A particle in a polyomino of 17 squares

· · A B C D
E F G H I J
K L M N · ·
O P Q · · ·

A to Q are unit squares. Bound the lowest eigenvalue λ of the continuum −∇² in the lettered region, with ψ = 0 on its walls. Which shared edges matter most to the lower bound?

Bounds are rounded outwards (lower ones down, upper ones up). Gaps, losses and percentages come from the printed bounds.

Enlarging the region lowers λ, so the enclosing 6×4 box gives λ ≥ π²(1/36 + 1/16) ≥ 0.8910. Rounding it into a disc of the same area 17 also lowers it (Faber–Krahn), so λ ≥ 2.4048²π/17 ≥ 1.068. Along a wall-to-wall chord of length ℓ, the kinetic energy is at least π²/ℓ² per unit probability. Summed over the axis-parallel chords through a point, 1/ℓ² is 1/36 + 1/16 = 13/144 in G; 1/16 + 1/16 = 1/8 in A and M; 1/36 + 1/9 = 5/36 in E, F and H; 1/16 + 1/9 = 25/144 in B, K, L, N and Q; 1/9 + 1/9 = 2/9 in O and P; 1/36 + 1/4 = 5/18 in I and J; and no less in C and D. So λ ≥ 13π²/144 ≥ 0.8910.

The inscribed 3×3 rectangle EFGKLMOPQ gives λ ≤ 2π²/9 ≤ 2.194. A better trial state mixes the normalized ground states of four rectangles, each extended by zero: u₁ on EFGKLMOPQ (3×3, level 2.194), u₂ on ABCDGHIJ (4×2, level 3.085), u₃ on EFGHKLMN (4×2, level 3.085) and u₄ on ABGHMN (2×3, level 3.565). Where they overlap, (∫uᵢuⱼ, ∫∇uᵢ·∇uⱼ) is (0.0135, −0.112) for u₁u₂; (0.722, 1.24) for u₁u₃; (0.113, −0.384) for u₁u₄; (0.101, −0.312) for u₂u₃; (0.486, 0.834) for u₂u₄ and u₃u₄. These are rounded to the safe side, and ψ = 5u₁ + u₂ + u₃ + 2u₄ has ∫ψ² ≥ 44.705 and ∫|∇ψ|² ≤ 84.928, so λ ≤ 1.900.

Hersch's method gives each shared edge its own number p, and adds p∫ψ² over that edge to the energy on one side and −p∫ψ² on the other, which changes nothing in total. Each square then separates into intervals with these Robin coefficients at their ends (∞ at walls), and λ is at least the lowest square's level. The table gives each interval's two coefficients and its ground state, with rounded constants and coordinates measured within the square, and adds up the exact levels, each rounded down.

square | x ends: ground state | y ends: ground state | level ≥
A | (∞, 0.05): sin(1.60x) | (−1.31, ∞): sinh(0.995(1−y)) | 2.566 − 0.990 = 1.576
B | (−0.05, 0.6): cos(0.661x + 0.075) | (−0.59, ∞): sin(1.06(1−y)) | 0.437 + 1.133 = 1.570
C | (−0.6, 1.32): sinh(0.241(1−x) + 0.18) | (−0.38, ∞): sin(1.28(1−y)) | −0.059 + 1.645 = 1.586
D | (−1.32, ∞): sinh(1.01(1−x)) | (0.08, ∞): sin(1.62(1−y)) | −1.024 + 2.624 = 1.600
E | (∞, −0.85): sin(0.661x) | (−0.59, ∞): sin(1.06(1−y)) | 0.436 + 1.133 = 1.569
F | (0.85, −0.55): sinh(0.390x + 0.50) | (−0.34, ∞): sin(1.32(1−y)) | −0.153 + 1.738 = 1.585
G | (0.55, 0.25): cos(0.856x − 0.57) | (−0.04, 1.31): cos(0.917y + 0.044) | 0.732 + 0.840 = 1.572
H | (−0.25, 1.26): sin(0.718(1−x) + 0.52) | (0.57, 0.59): cos(1.03y − 0.51) | 0.515 + 1.056 = 1.571
I | (−1.26, 1.23): cosh(1.26(1−x) + 2.2) | (∞, 0.38): sin(1.78y) | −1.595 + 3.171 = 1.576
J | (−1.23, ∞): sinh(0.850(1−x)) | (∞, −0.08): sin(1.52y) | −0.723 + 2.304 = 1.581
K | (∞, −0.84): sin(0.682x) | (0.66, 0.59): cos(1.06y − 0.56) | 0.464 + 1.129 = 1.593
L | (0.84, −0.01): cos(0.798x − 0.81) | (0.7, 0.34): cos(0.966y − 0.63) | 0.637 + 0.932 = 1.569
M | (0.01, 0.86): cos(0.821x − 0.012) | (1.22, 0.04): cos(0.951y − 0.91) | 0.673 + 0.904 = 1.577
N | (−0.86, ∞): sin(0.639(1−x)) | (∞, −0.57): sin(1.09y) | 0.408 + 1.184 = 1.592
O | (∞, −0.78): sin(0.795x) | (∞, −0.66): sin(0.976y) | 0.631 + 0.953 = 1.584
P | (0.78, 0.1): cos(0.856x − 0.74) | (∞, −0.7): sin(0.921y) | 0.732 + 0.847 = 1.579
Q | (−0.1, ∞): sin(1.50(1−x)) | (∞, −1.22): sinh(0.831y) | 2.263 − 0.690 = 1.573

Hence λ ≥ 1.569, set by E and L. Subdividing tightens this. Each row below uses the optimal p on its grid for the lower bound, and Rayleigh–Ritz with piecewise biquadratic functions for the upper one. Graded parts grow as 1:3:5:… from both ends.

parts per side | numbers p | functions | lower | upper | gap/upper | time
1 | 24 | 49 | 1.576 | 1.739 | 9.4% | 8 ms
2 equal | 116 | 233 | 1.649 | 1.726 | 4.5% | 30 ms
4 equal | 504 | 1009 | 1.686 | 1.720 | 2.0% | 50 ms
8 equal | 2096 | 4193 | 1.703 | 1.718 | 0.87% | 0.2 s
8 graded | 2096 | 4193 | 1.7083 | 1.7168 | 0.50% | 0.2 s
16 graded | 8544 | 17089 | 1.7141 | 1.7166 | 0.15% | 1.2 s

The certificate's 1.569 closes 77% of the gap between Faber–Krahn's 1.068 and the upper bound 1.7166.

The undivided squares give 1.576 with optimal p. Here one edge at a time is held at p = 0, a plain Neumann cut, and the others are re-optimized.

edge | size of its best p | λ ≥ | loss
A–G | 1.31 | 1.416 | 0.160
M–Q | 1.22 | 1.419 | 0.157
M–N | 0.87 | 1.470 | 0.106
K–L | 0.85 | 1.474 | 0.102
H–I | 1.26 | 1.475 | 0.101
L–P | 0.70 | 1.488 | 0.088
F–G | 0.55 | 1.516 | 0.060
H–N | 0.57 | 1.529 | 0.047
B–H | 0.59 | 1.531 | 0.045
F–L | 0.34 | 1.543 | 0.033
E–F | 0.85 | 1.548 | 0.028
O–P | 0.78 | 1.555 | 0.021
G–H | 0.25 | 1.559 | 0.017
K–O | 0.66 | 1.561 | 0.015

No other edge costs more than the last row.